Eight s and d bosons between the U(5) and SU(3) limits: the lowest L = 4 level

In the interacting boson model of a nucleus, eight bosons occupy one s and five d states. With n_d the number of d bosons, d̃_m = (−1)^m d_(−m) and T_k = [d† × d̃] coupled to rank k,
H = 6 n_d − Q·Q + n_d², Q = d†s + s†d̃ − (√7/2) T₂,
in units of the quadrupole strength. Bound E, the lowest energy with angular momentum L = 4.

After allowing for any numerical error, bounds are rounded outwards (lower ones down, upper ones up), and gaps come from the printed numbers. In the pair matrices, diagonal elements are rounded down, and the others away from zero.

Q is a generator of SU(3), and Q·Q = C/2 − 3L(L + 1)/8, with the Casimir C = λ² + μ² + λμ + 3λ + 3μ. So at L = 4, H = f − 0.5 C, with f = 6 n_d + n_d² + 7.5, and E is at least the sum of the parts' minima. This L allows the d-boson seniorities τ = 2, 3, 4, 5, 6, … with n_d = τ, τ + 2, …, and f is least at n_d = 2, τ = 2. With C ≤ 16·19 (at λ = 16, μ = 0), E ≥ 23.5 − 152 ≥ −128.50.

H is also a sum over 28 pairs, once one-body terms are shared among 7 partners. On the pair states (s², d²) of spin 0, (sd, d²) of spin 2 and d² of spin 4, the pair Hamiltonian, rounded so that its lowest eigenvalues can only fall, is [−1.4286, −4.4722; −4.4722, −0.2858], [−2.1072, 3.7417; 3.7417, 3.9642] and 2.2142, with lowest eigenvalues ≥ −5.3658, −3.8898 and 2.2142. So E ≥ 28·(−5.3658) ≥ −150.25. Fixing ⟨L·L⟩ = 20 gives −98.33. That optimum is no state, since its unrounded moments give Var(n_d) ≈ −8.2.

Squares of one-body operators can't be negative, so they can be subtracted from H first, as can any multiple of L·L − 20, which vanishes in this sector. The best choice, rounded, is 0.44 (n_d − 4.1)² + 0.596 (L·L − 20). The pair matrices become [−1.2671, −4.4722; −4.4722, 6.0312], [−2.0039, 3.7417; 3.7417, 6.7052] and −3.3888, with lowest eigenvalues ≥ −3.3901, −3.3907 and −3.3888. So E ≥ 28·(−3.3907) ≥ −94.94. Unrounded, the bound is −94.93. Reoptimized, it falls to −96.89 without the squares in n_d, while any other one kind can be left out to these digits.

The lowest L = 4 states of the three symmetry limits, and diagonalization (75 states), give upper bounds. The relaxations' moments are uncertified.
source | bound on E | ⟨n_d⟩ | ⟨n_d²⟩ | ⟨Q·Q⟩
U(5) vibrator | ≤ −44.49 | 2.00 | 4.00 | 60.50
O(6) γ-soft rotor | ≤ −63.04 | 3.67 | 15.25 | 100.29
SU(3) rotor | ≤ −84.47 | 5.20 | 28.82 | 144.50
diagonalization | ≤ −94.12 | 4.00 | 17.68 | 135.78
with squares (30 ms) | ≥ −94.93 | 4.11 | 16.93 | 136.54
pairs and L·L (20 ms) | ≥ −98.33 | 4.60 | 12.97 | 138.89
So −94.93 ≤ E ≤ −94.12, with the lower bound from the unrounded squares, which aren't printed. Relative to the quadrupole energy 135.78, the gaps are 25% for the separate Casimirs, 3.1% for pairs with ⟨L·L⟩ fixed and 0.60% with squares.

Two lower bounds and the upper bound, for even L up to 8:
L | Casimirs | with squares | E ≤
0 | −152.00 | −106.79 | −105.71
2 | −142.75 | −103.25 | −102.26
4 | −128.50 | −94.93 | −94.12
6 | −109.25 | −81.74 | −81.14
8 | −85.00 | −63.53 | −63.12
E(2) − E(0) lies between 2.46 and 4.53, and the ratio [E(4) − E(0)]/[E(2) − E(0)] between 2.61 and 4.72, which excludes a harmonic vibrator's 2.